Magnetization steps of spins 1/2 on a polyhedron of 12 triangles and 8 quadrilaterals

All 16 sites have spin s = 1/2. H = Σ J Sᵢ·Sⱼ over 34 bonds:
J = 1 on the path 1–2–…–16, 1–3, 1–5, 1–7, 2–4, 2–9, 3–5, 4–10, 6–8, 6–10, 6–11, 6–13, 7–9, 8–14, 9–11, 9–15, 12–15, 12–16, 13–16, 14–16
Bound the lowest energy E(S) of each total spin. With M the total Sᶻ, which M are provably the ground state's in H − hM?

Bounds on E(S) are rounded outwards (lower ones down, upper ones up), and the largest ε is rounded up. Gaps, steps and percentages come from the printed numbers.

The polarized state has E(8) = 34×0.25 = 8.5. A magnon Σ uᵢS⁻ᵢ lowers this by ε if εuᵢ = Σⱼ J sⱼ(uᵢ − uⱼ). Here Σⱼ J sⱼ is 2 on {1…5,7,8,10…16} and 3 on {6,9}. The largest ε is the top root of ε⁴ − (21/2)ε³ + (155/4)ε² − (117/2)ε + 29, just under 4.1874. Magnons are bosons whose hard cores and SᶻSᶻ repulsion (J > 0) only raise the energy, so E(8 − k) ≥ 8.5 − 4.1874k, and ε is the saturation field.

For S = 2, split H − (1/2)M into solvable pieces and their symmetry images, whose minima add up to a lower bound. S(A) sums the spins on the sites A, and a ⊗ b → c gives the sizes of two spins and of their sum. M′ is a piece's own M:
  (1/4) S₁·S₇ − (1/4)M′ is least at 1/2 ⊗ 1/2 → 0: (1/4)×(−3/4) − (1/4)×0 = −3/16; likewise S₄·S₁₀, S₈·S₁₄ and S₁₁·S₁₂
  (1/4) S₂·S₃ − (1/4)M′ is least at 1/2 ⊗ 1/2 → 0: (1/4)×(−3/4) − (1/4)×0 = −3/16; likewise S₃·S₅, S₁₃·S₁₆ and S₁₅·S₁₆
  (1/4) S₁·S(2,5,7) is least at 1/2 ⊗ 3/2 → 1: (1/4)×(−5/4) = −5/16; likewise S₄·S(2,5,10), S₁₂·S(11,13,15) and S₁₄·S(8,13,15)
  (1/4) S₁·S(2,3,5,7) is least at 1/2 ⊗ 2 → 3/2: (1/4)×(−3/2) = −3/8; likewise S₄·S(2,3,5,10), S₁₂·S(11,13,15,16) and S₁₄·S(8,13,15,16)
  (3/8) S₆·S(5,7,10,13) is least at 1/2 ⊗ 2 → 3/2: (3/8)×(−3/2) = −9/16; likewise S₆·S(5,8,11,13), S₉·S(2,7,10,15) and S₉·S(2,8,11,15)
  (3/16) S(1,2,3)² is least at spin 1/2: (3/16)×(3/4) = 9/64 [8 images]
  (1/4) S(6,7,8)² is least at spin 1/2: (1/4)×(3/4) = 3/16; likewise S(6,10,11)², S(7,8,9)² and S(9,10,11)²
  (1/8) S(1,6)·S(5,7) − (1/8)M′ is least at 1 ⊗ 1 → 0: (1/8)×(−2) − (1/8)×0 = −1/4 [8 images]
Bonds in several pieces get their full J: 3/8 + 2×1/4 + 1/8 = 1 on 1–2; 2×3/8 + 1/4 = 1 on 1–3, 2–3; 3×1/4 + 2×1/8 = 1 on 1–7; 2×3/8 + 2×1/8 = 1 on 2–9; 1/2 + 3/8 + 1/8 = 1 on 6–7; 2×1/2 = 1 on 7–8 (and bonds equivalent by symmetry). The pieces' fields total 1/4 + 2×1/8 = 1/2 on 1, 2, 4, 5, 7, 8, 10…15; 2×1/4 = 1/2 on 3, 16; 4×1/8 = 1/2 on 6, 9. Subtract the squares' s(s+1) terms, 45/8. The sum is −4×3/16 − 4×3/16 − 4×5/16 − 4×3/8 − 4×9/16 + 8×9/64 + 4×3/16 − 8×1/4 − 45/8 = −49/4, so at M = S, E(S) ≥ −49/4 + (1/2)S.

A moment bound minimizes ⟨H⟩ requiring only ⟨O†O⟩ ≥ 0 for spin polynomials O of a given degree, and that S² acts as S(S+1) in the moments used. From degree 2 it also uses two facts about a sector's lowest state: ⟨[H, Sᵢ·Sⱼ×Sₖ]⟩ = 0, and ⟨[O, [H, O]]⟩ ≥ 0 for O = Σ c Sᵢ·Sⱼ. At S = 2 the sizes are 30 (<0.1 s) and 899 (3 s) moments. Certified bounds on E(S), with the pieces retuned for each S:
S | multiplets | magnons ≥ | pieces ≥ | degree 1 ≥ | degree 2 ≥ | trial ≤
7 | 15 | 4.312 | 4.250 | −6.886 | 4.312 | 4.313
6 | 104 | 0.125 | 0.190 | −9.969 | 0.692 | 0.758
5 | 440 | −4.063 | −3.500 | −12.593 | −2.303 | −2.147
4 | 1260 | −8.250 | −6.750 | −14.767 | −4.810 | −4.630
3 | 2548 | −12.437 | −9.612 | −16.501 | −6.832 | −6.623
2 | 3640 | −16.625 | −11.250 | −17.052 | −8.327 | −8.255
1 | 3432 | −20.812 | −11.500 | −17.225 | −8.827 | −8.587
0 | 1430 | −25.000 | −11.500 | −16.794 | −9.016 | −8.888

Relative to the spectrum's width, about 8.5 + 8.888 = 17.388, the worst gaps to the trial energies are 93% for magnons (at S = 0), 17% for pieces (at S = 2), 64% for degree 1 (at S = 7) and 1.4% for degree 2 (at S = 1).

M = S is lowest wherever its trial energy − hS is below the lower bound − hS′ of every other spin S′. That proves these steps below saturation:
  M = 0 between h = 0 and −8.827 + 8.888 = 0.061
  M = 2 between h = −8.255 + 8.827 = 0.572 and −6.832 + 8.255 = 1.423
  M = 3 between h = −6.623 + 8.327 = 1.704 and −4.81 + 6.623 = 1.813
  M = 4 between h = −4.63 + 6.832 = 2.202 and −2.303 + 4.63 = 2.327
  M = 5 between h = −2.147 + 4.81 = 2.663 and 0.692 + 2.147 = 2.839
  M = 6 between h = 0.758 + 2.303 = 3.061 and 4.312 − 0.758 = 3.554
  M = 7 between h = 4.313 − 0.692 = 3.621 and 8.5 − 4.313 = 4.187
The widest of these, at 1/4 of the full M, spans 20% of the saturation field. The table leaves M = 1 undecided.